Masses 1, 2, 10 and 10 with charges 1, 1, 1 and 3 in a 3D trap, at coupling 0.2

In the 3D continuum (ħ = 1), with no exchange symmetry imposed,
H = p₁²/2 + p₂²/4 + p₃²/20 + p₄²/20 + r₁²/2 + r₂²/2 + r₃²/2 + 3r₄²/2 + 0.2/r₁₂ + 0.2/r₁₃ + 0.6/r₁₄ + 0.2/r₂₃ + 0.6/r₂₄ + 0.6/r₃₄.
Bound the lowest energy E.

Final and intermediate bounds are rounded outwards (lower ones down, upper ones up), with their coefficients rounded in the safe direction. Gaps come from the printed bounds.

1. No repulsion. Dropping the positive repulsion leaves independent oscillators, so E ≥ (3/2)(1 + √2/2 + √10/10 + √30/10) ≥ 3.856.

2. Tangents. By convexity in r², g/r ≥ 3g/(2d) − gr²/(2d³):
d = 1.8: 0.2/r₁₂ ≥ 0.1666 − 0.035r₁₂²/2
d = 1.6: 0.2/r₁₃ ≥ 0.1875 − 0.049r₁₃²/2
d = 1.5: 0.6/r₁₄ ≥ 0.6 − 0.178r₁₄²/2
d = 1.5: 0.2/r₂₃ ≥ 0.2 − 0.060r₂₃²/2
d = 1.3: 0.6/r₂₄ ≥ 0.6923 − 0.274r₂₄²/2
d = 1.1: 0.6/r₃₄ ≥ 0.8181 − 0.451r₃₄²/2
The potential is then at least 2.6645 + Σ Kᵢⱼrᵢ·rⱼ/2, with K = [0.738, 0.035, 0.049, 0.178; 0.035, 0.631, 0.06, 0.274; 0.049, 0.06, 0.44, 0.451; 0.178, 0.274, 0.451, 2.097].

3. A sum of squares. For symmetric B and the mass matrix M, Σ ‖(∇ⱼ + (Br)ⱼ)ψ‖²/(2mⱼ) ≥ 0 says that the kinetic energy plus r·BM⁻¹Br/2 is at least (3/2)Σ Bᵢᵢ/mᵢ. B = [0.85, 0.02, 0.04, 0.13; 0.02, 1.1, 0.05, 0.27; 0.04, 0.05, 1.94, 0.69; 0.13, 0.27, 0.69, 4.45] leaves
K − BM⁻¹B = [0.01345, 0.00329, −0.00223, 0.00419; 0.00329, 0.01806, 0.00337, −0.0007; −0.00223, 0.00337, 0.01318, −0.00186; 0.00419, −0.0007, −0.00186, 0.01579],
which is diagonally dominant, hence nonnegative. Dropping it, E ≥ 2.6645 + (3/2)(0.85 + 1.1/2 + 1.94/10 + 4.45/10) = 5.723.

4. A Gaussian trial state. In exp(−r·Cr/20), ⟨pᵢ²⟩ = 0.15Cᵢᵢ, and each Cartesian component has the covariance 5C⁻¹. A component of rᵢⱼ has the variance σ² = 5(C⁻¹ᵢᵢ + C⁻¹ⱼⱼ − 2C⁻¹ᵢⱼ), and ⟨1/rᵢⱼ⟩ = √(2/π)/σ. Take C = [8, 0, 0, 2; 0, 11, 1, 3; 0, 1, 19, 7; 2, 3, 7, 44], whose leading minors are 8, 88, 1664, 67040, with C⁻¹ = [8484, 100, 148, −416; 100, 6220, −180, −400; 148, −180, 3756, −592; −416, −400, −592, 1664]/67040.
Kinetic energy: 0.075(8 + 11/2 + 19/10 + 44/10) = 1.485
Trap: (15/2)(8484 + 6220 + 3756 + 3·1664)/67040 ≤ 2.6237
Repulsion: √(26816/π)·(0.2/√14504 + 0.2/√11944 + 0.6/√10980 + 0.2/√10336 + 0.6/√8684 + 0.6/√6604) ≤ 2.3103
So E ≤ 1.485 + 2.6237 + 2.3103 = 6.419.

Result: 5.723 ≤ E ≤ 6.419. The gap is 27.2% of the trial energy's rise above step 1, 2.563.

Second case. With no exchange symmetry imposed,
H = p₁²/2 + p₂²/4 + p₃²/20 + p₄²/20 + r₁²/2 + r₂²/2 + r₃²/2 + 3r₄²/2 + 0.5/r₁₂ + 0.5/r₁₃ + 1.5/r₁₄ + 0.5/r₂₃ + 1.5/r₂₄ + 1.5/r₃₄.

1. No repulsion. As in the last case.

2. Tangents. By convexity in r², g/r ≥ 3g/(2d) − gr²/(2d³):
d = 2: 0.5/r₁₂ ≥ 0.375 − 0.063r₁₂²/2
d = 2: 0.5/r₁₃ ≥ 0.375 − 0.063r₁₃²/2
d = 1.7: 1.5/r₁₄ ≥ 1.3235 − 0.306r₁₄²/2
d = 1.7: 0.5/r₂₃ ≥ 0.4411 − 0.102r₂₃²/2
d = 1.6: 1.5/r₂₄ ≥ 1.4062 − 0.367r₂₄²/2
d = 1.4: 1.5/r₃₄ ≥ 1.6071 − 0.547r₃₄²/2
The potential is then at least 5.5279 + Σ Kᵢⱼrᵢ·rⱼ/2, with K = [0.568, 0.063, 0.063, 0.306; 0.063, 0.468, 0.102, 0.367; 0.063, 0.102, 0.288, 0.547; 0.306, 0.367, 0.547, 1.78].

3. A sum of squares. B = [0.74, 0.04, 0.04, 0.26; 0.04, 0.94, 0.1, 0.4; 0.04, 0.1, 1.34, 0.98; 0.26, 0.4, 0.98, 3.91] leaves
K − BM⁻¹B = [0.01268, 0.0038, 0.00056, 0.00002; 0.0038, 0.0076, 0.0008, 0.0024; 0.00056, 0.0008, 0.0058, 0.0021; 0.00002, 0.0024, 0.0021, 0.00755],
which is diagonally dominant, hence nonnegative. Dropping it, E ≥ 5.5279 + (3/2)(0.74 + 0.94/2 + 1.34/10 + 3.91/10) ≥ 8.130.

4. A Gaussian trial state. Take C = [7, 1, 1, 3; 1, 9, 1, 5; 1, 1, 13, 9; 3, 5, 9, 38], whose leading minors are 7, 62, 792, 23112, with C⁻¹ = [3444, −252, −96, −216; −252, 2790, 54, −360; −96, 54, 2130, −504; −216, −360, −504, 792]/23112.
Kinetic energy: 0.075(7 + 9/2 + 13/10 + 38/10) = 1.245
Trap: (15/2)(3444 + 2790 + 2130 + 3·792)/23112 ≤ 3.4853
Repulsion: √(9244.8/π)·(0.5/√6738 + 0.5/√5766 + 1.5/√4668 + 0.5/√4812 + 1.5/√4302 + 1.5/√3930) ≤ 4.8082
So E ≤ 1.245 + 3.4853 + 4.8082 ≤ 9.539.

Result: 8.130 ≤ E ≤ 9.539. The gap is 24.8% of the trial energy's rise above step 1, 5.683.

Third case. With no exchange symmetry imposed,
H = p₁²/2 + p₂²/4 + p₃²/20 + p₄²/20 + r₁²/2 + r₂²/2 + r₃²/2 + 3r₄²/2 + 1/r₁₂ + 1/r₁₃ + 3/r₁₄ + 1/r₂₃ + 3/r₂₄ + 3/r₃₄.

1. No repulsion. Dropping the positive repulsion leaves independent oscillators, so E ≥ (3/2)(1 + √2/2 + √10/10 + √30/10) ≥ 3.85.

2. Tangents. By convexity in r², g/r ≥ 3g/(2d) − gr²/(2d³):
d = 2.22: 1/r₁₂ ≥ 0.675 − 0.092r₁₂²/2
d = 2.1: 1/r₁₃ ≥ 0.714 − 0.108r₁₃²/2
d = 2: 3/r₁₄ ≥ 2.25 − 0.375r₁₄²/2
d = 2: 1/r₂₃ ≥ 0.75 − 0.125r₂₃²/2
d = 2: 3/r₂₄ ≥ 2.25 − 0.375r₂₄²/2
d = 1.82: 3/r₃₄ ≥ 2.472 − 0.498r₃₄²/2
The potential is then at least 9.111 + Σ Kᵢⱼrᵢ·rⱼ/2, with K = [0.425, 0.092, 0.108, 0.375; 0.092, 0.408, 0.125, 0.375; 0.108, 0.125, 0.269, 0.498; 0.375, 0.375, 0.498, 1.752].

3. A sum of squares. B = [0.63, 0.07, 0.1, 0.35; 0.07, 0.86, 0.15, 0.41; 0.1, 0.15, 1.29, 0.85; 0.35, 0.41, 0.85, 3.82] leaves
K − BM⁻¹B = [0.0124, 0.00195, −0.0029, −0.00205; 0.00195, 0.01424, −0.0007, 0.00483; −0.0029, −0.0007, 0.00909, −0.0021; −0.00205, 0.00483, −0.0021, 0.01396],
which is diagonally dominant, hence nonnegative. Dropping it, E ≥ 9.111 + (3/2)(0.63 + 0.86/2 + 1.29/10 + 3.82/10) ≥ 11.46.

4. A Gaussian trial state. Take C = [7, 0, 1, 4; 0, 8, 1, 7; 1, 1, 14, 9; 4, 7, 9, 33], whose leading minors are 7, 56, 769, 15714, with C⁻¹ = [2455, 326, 45, −379; 326, 2482, 198, −620; 45, 198, 1377, −423; −379, −620, −423, 769]/15714.
Kinetic energy: 0.075(7 + 8/2 + 14/10 + 33/10) ≤ 1.178
Trap: (15/2)(2455 + 2482 + 1377 + 3·769)/15714 ≤ 4.115
Repulsion: √(6285.6/π)·(1/√4285 + 1/√3742 + 3/√3982 + 1/√3463 + 3/√4491 + 3/√2992) ≤ 8.757
So E ≤ 1.178 + 4.115 + 8.757 = 14.05.

Result: 11.46 ≤ E ≤ 14.05. The gap is 25.4% of the trial energy's rise above step 1, 10.2.